Bottom of the lowest band, from local energies, in a tetragonal lattice with space group P4/mbm

A particle in the infinite continuum has H = −∇² + V, where

V = −0.6 C₁ − 0.5 C₂
C₁ = cos z
C₂ = sin 2x sin y cos z − sin x sin 2y cos z

The coordinates are the phases bᵢ·r of the cell's reciprocal basis, so ∇² = ∂x² + ∂y² + 0.75∂z², with energies in units of ħ²b₁²/2m. Reciprocal vectors G = (h, j, l) have integer entries, and |G|² = h² + j² + 0.75l². Bound the least energy E₀, which is measured from V's mean.

Bounds are rounded outwards (lower ones down, upper ones up). Percentages come from the printed numbers.

Term by term V ≥ −(0.6×1 + 0.5×2) = −1.6, and subdividing the cell proves V ≥ v = −1.37. To improve on E₀ ≥ −1.37, write H = (∇ + ∇S)†·(∇ + ∇S) + ε, with S real and periodic. Here ε = V + ∇²S − |∇S|² is the local energy of exp(−S). The first term is nonnegative and annihilates exp(−S), so min ε ≤ E₀ ≤ max ε (Barta).

Build S from C₁ and C₂. Each symmetrized wave C below has −∇²C = tC, so its coefficient in ∇Cᵢ·∇Cⱼ is that in CᵢCⱼ times (tᵢ + tⱼ − t)/2.

wave | t | size at most
C₁ | 0.75 | 1
C₂ | 5.75 | 2
C₃ = cos x cos y | 2 | 1
C₄ = cos 2z | 3 | 1
C₅ = cos 2x + cos 2y | 4 | 2
C₆ = sin 2x sin y − sin x sin 2y | 5 | 2
C₇ = cos x cos y cos 2z | 5 | 1
C₈ = cos 2x cos 2z + cos 2y cos 2z | 7 | 2
C₉ = sin 2x sin y cos 2z − sin x sin 2y cos 2z | 8 | 2
C₁₀ = cos 3x cos y + cos x cos 3y | 10 | 2
C₁₁ = cos 3x cos y cos 2z + cos x cos 3y cos 2z | 13 | 2
C₁₂ = cos 4x + cos 4y | 16 | 2
C₁₃ = cos 3x cos 3y | 18 | 1
C₁₄ = cos 4x cos 2z + cos 4y cos 2z | 19 | 2
C₁₅ = cos 4x cos 2y + cos 2x cos 4y | 20 | 2
C₁₆ = cos 3x cos 3y cos 2z | 21 | 1
C₁₇ = cos 4x cos 2y cos 2z + cos 2x cos 4y cos 2z | 23 | 2

C₁² = 1/2 + (1/2) C₄, so |∇C₁|² = 3/8 − (3/8) C₄
C₁C₂ = (1/2) C₆ + (1/2) C₉, so ∇C₁·∇C₂ = (3/8) C₆ − (3/8) C₉
C₂² = 1/4 − (1/4) C₃ + (1/4) C₄ − (1/8) C₅ − (1/4) C₇ − (1/8) C₈ + (1/4) C₁₀ + (1/4) C₁₁ − (1/8) C₁₂ − (1/4) C₁₃ − (1/8) C₁₄ + (1/8) C₁₅ − (1/4) C₁₆ + (1/8) C₁₇, so |∇C₂|² = 23/16 − (19/16) C₃ + (17/16) C₄ − (15/32) C₅ − (13/16) C₇ − (9/32) C₈ + (3/16) C₁₀ − (3/16) C₁₁ + (9/32) C₁₂ + (13/16) C₁₃ + (15/32) C₁₄ − (17/32) C₁₅ + (19/16) C₁₆ − (23/32) C₁₇

For S = s₁C₁ + s₂C₂, ε has mean −0.375 s₁² − 1.4375 s₂², and its terms include C₁ times −0.6 − 0.75 s₁ and C₂ times −0.5 − 5.75 s₂.

The coefficients −0.8 and −2/23 would make ∇²S cancel V. Tuned for a term-by-term estimate, S = −0.33 C₁ − 0.087 C₂ gives
ε = −0.0517179375 − 0.3525 C₁ + 0.00025 C₂ + 0.0089881875 C₃ + 0.0327954375 C₄ + 0.00354796875 C₅ − 0.0215325 C₆ + 0.0061498125 C₇ + 0.00212878125 C₈ + 0.0215325 C₉ − 0.0014191875 C₁₀ + 0.0014191875 C₁₁ − 0.00212878125 C₁₂ − 0.0061498125 C₁₃ − 0.00354796875 C₁₄ + 0.00402103125 C₁₅ − 0.0089881875 C₁₆ + 0.00544021875 C₁₇.
The waves add up to at most 0.5496 in size, so E₀ ≥ −0.602.

Tuned for the true minimum, S = −0.47 C₁ − 0.091 C₂ gives
ε = −0.0947414375 − 0.2475 C₁ + 0.02325 C₂ + 0.0098336875 C₃ + 0.0740389375 C₄ + 0.00388171875 C₅ − 0.0320775 C₆ + 0.0067283125 C₇ + 0.00232903125 C₈ + 0.0320775 C₉ − 0.0015526875 C₁₀ + 0.0015526875 C₁₁ − 0.00232903125 C₁₂ − 0.0067283125 C₁₃ − 0.00388171875 C₁₄ + 0.00439928125 C₁₅ − 0.0098336875 C₁₆ + 0.00595196875 C₁₇.
At (π/2, π/2, 0), ε ≈ −0.314, and subdivision proves −0.320 ≤ ε ≤ 0.29 everywhere.

Since min ε is concave in S, it can be maximized numerically, and then proved by subdivision. The listed waves join S in order of their terms' sizes in the last ε above. The shortfall is measured from the upper end of −0.20914 ≤ E₀ ≤ −0.20913, which Ritz's method and a Schur complement give in 596 fully symmetric functions (the ground state is positive, so it has that symmetry).

waves in S | rounded coefficients of C₁, C₂ | E₀ ≥ | relative shortfall | time
C₁ and C₂ | −0.47, −0.090 | −0.320 | 53% | 93 ms
+ C₄, C₆ | −0.62, −0.075 | −0.257 | 23% | 0.96 s
+ C₃, C₉, C₁₇ | −0.65, −0.076 | −0.248 | 19% | 1.3 s
+ C₅, C₇, C₁₄, C₁₅, C₁₆ | −0.64, −0.081 | −0.236 | 13% | 0.6 s
+ C₈, C₁₀, C₁₁, C₁₂, C₁₃ | −0.64, −0.082 | −0.227 | 8.5% | 0.7 s
+ 17 more from the previous row's ε | −0.71, −0.083 | −0.2115 | 1.1% | 1.2 s

Add one wave to C₁ and C₂ and optimize again, for six of the 15 others. C₃ with a rounded coefficient of 0.026 gives E₀ ≥ −0.310 (removing 9.0% of the shortfall), C₄ with 0.027 gives −0.305 (14%), C₆ with −0.012 gives −0.287 (30%), C₉ with 0.0094 gives −0.284 (32%), C₁₆ with −0.0016 gives −0.311 (8.1%) and C₁₇ with 0.00067 gives −0.311 (8.1%).

Second-order perturbation theory gives −0.6²×(1/2)/0.75 − 0.5²×(1/4)/5.75 ≈ −0.2509, which is provably too low, by about 20% of |E₀|.